Lowest energy at 3 flux quanta per cell in a rectangular lattice with plane group pm

A spinless charge in the infinite plane has H = (−i∇ − A)² + V, with

V = 0.1 C₁ − 0.1 C₂ + 0.1 C₃
C₁ = sin y
C₂ = cos x
C₃ = cos x cos y

The coordinates are the phases bᵢ·r of the cell's reciprocal basis, so ∇² = ∂x² + 0.75∂y², with energies in units of ħ²b₁²/2m. Reciprocal vectors G = (h, j) have integer entries, and |G|² = h² + 0.75j². Lengths are in units of 1/b₁. The field B = curl A is uniform, and B times the cell's area is 2π × 3. Bound the bottom E₀ of the spectrum.

Bounds are rounded outwards (lower ones down, upper ones up) unless marked ≈, and the factors exp(−X/2) and √(1 − exp(−X)) below are rounded up. Percentages come from the printed numbers.

The cell's area is 4π²/√0.75, so B ≈ 0.4134967, and without V the Landau levels are (2n + 1)B. Term by term V ≥ −(0.1×1 + 0.1×1 + 0.1×1) = −0.3, and subdividing the cell proves V ≥ v = −0.242. Hence E₀ ≥ B + v ≥ 0.1714. By the diamagnetic inequality, E₀ is also at least its value with no field, which plane waves put above −0.0131. To mix the two, let K = (−i∇ − A)² ≥ B and write H = 0.9K + (0.1K + V). The bracket is at least the bottom of −0.1∇² + V, which plane waves put above −0.0974. So E₀ ≥ 0.9B − 0.0974 ≥ 0.2747, better than either.

Let P project on the lowest Landau level. It turns a wave exp(iG·r) into exp(−X/2) times a unitary, with X = |G|²/2B. These are the waves of V and V²:

wave | G² | sum of coefficients' sizes ≤ | X | exp(−X/2) ≤
C₁ | 0.75 | 1 | 0.9069 | 0.636
C₂ | 1 | 1 | 1.209 | 0.547
C₃ | 1.75 | 1 | 2.116 | 0.348
C₄ = cos y | 0.75 | 1 | 0.907 | 0.636
C₅ = cos x sin y | 1.75 | 1 | 2.116 | 0.348
C₆ = cos 2y | 3 | 1 | 3.628 | 0.164
C₇ = cos 2x | 4 | 1 | 4.837 | 0.090
C₈ = cos x sin 2y | 4 | 1 | 4.837 | 0.090
C₉ = cos 2x cos y | 4.75 | 1 | 5.74 | 0.057
C₁₀ = cos 2x cos 2y | 7 | 1 | 8.46 | 0.015

So ‖PVP‖ ≤ 0.1×0.636 + 0.1×0.547 + 0.1×0.348 = 0.1531. Each wave leaks out of the level with amplitude √(1 − exp(−X)), so the squared coupling to higher levels is at most (0.1×0.773 + 0.1×0.838 + 0.1×0.938)² ≤ 0.0650. It's also at most ‖PV²P‖, and
V² = 0.0125 − 0.01 C₄ − 0.02 C₅ − 0.0025 C₆ + 0.0075 C₇ + 0.01 C₈ − 0.01 C₉ + 0.0025 C₁₀
makes that at most 0.0125 + 0.01×0.636 + 0.02×0.348 + 0.0025×0.164 + 0.0075×0.09 + 0.01×0.09 + 0.01×0.057 + 0.0025×0.015 ≤ 0.0285. The two blocks of H are at least B − 0.1531 ≥ 0.26039 and 3B + v ≥ 0.99849. The 2×2 matrix with that diagonal and squared coupling 0.0285 gives E₀ ≥ 0.2236, which is no improvement. From above, the level's Gaussian state damps each wave by exp(−X). Centred at (0, 4/3)π, where C₁ ≈ −0.866, C₂ ≈ 1.000 and C₃ ≈ −0.500, it gives E₀ ≤ 0.3427.

The unitaries for (1, 0) and (0, 1) commute up to exp(±2πi × 1/3), so they reduce to 3×3 clock and shift matrices, times phases exp(iθ₁) and exp(iθ₂). Now let P keep N levels. At each θ, Ritz's method gives an upper bound. Any E < (2N + 1)B + v is a lower one if no eigenvalue falls below it on subtracting [PV²P − (PVP)²]/[(2N + 1)B + v − E] (Schur). The best state's energy is stationary in θ, so a grid of half-spacing δ misses it by at most ½Σ|V(G)|(|h| + |j|)²δ² ≈ 0.300δ², an allowance that the lower bounds include.

N | (2N + 1)B + v | E₀ ≥ | E₀ ≤ | width/(B − E₀) | allowance for θ | time
1 | 1.00 | 0.3174 | 0.3299 | 14% | 0.00011 | 0.3 s
2 | 1.83 | 0.3226 | 0.3262 | 4.0% | 1.3×10⁻⁵ | 0.5 s
4 | 3.48 | 0.32342 | 0.32382 | 0.44% | 1.3×10⁻⁵ | 0.5 s
8 | 6.79 | 0.323463 | 0.323479 | 0.018% | 1.3×10⁻⁵ | 0.7 s

So 0.323463 ≤ E₀ ≤ 0.323479, and the lattice lowers the energy by between 0.090017 and 0.090034. The lowest level's upper bound alone finds 93% of the proved 0.090017. At other fields:

flux quanta | B | E₀ | B − E₀
0 | 0 | [−0.0131, −0.0130] | [0.0130, 0.0131]
2 | 0.27566 | [0.2034, 0.2038] | [0.0718, 0.0723]
3 | 0.4134967 | [0.323463, 0.323479] | [0.090017, 0.090034]
6 | 0.82699 | [0.6941, 0.6945] | [0.1324, 0.1329]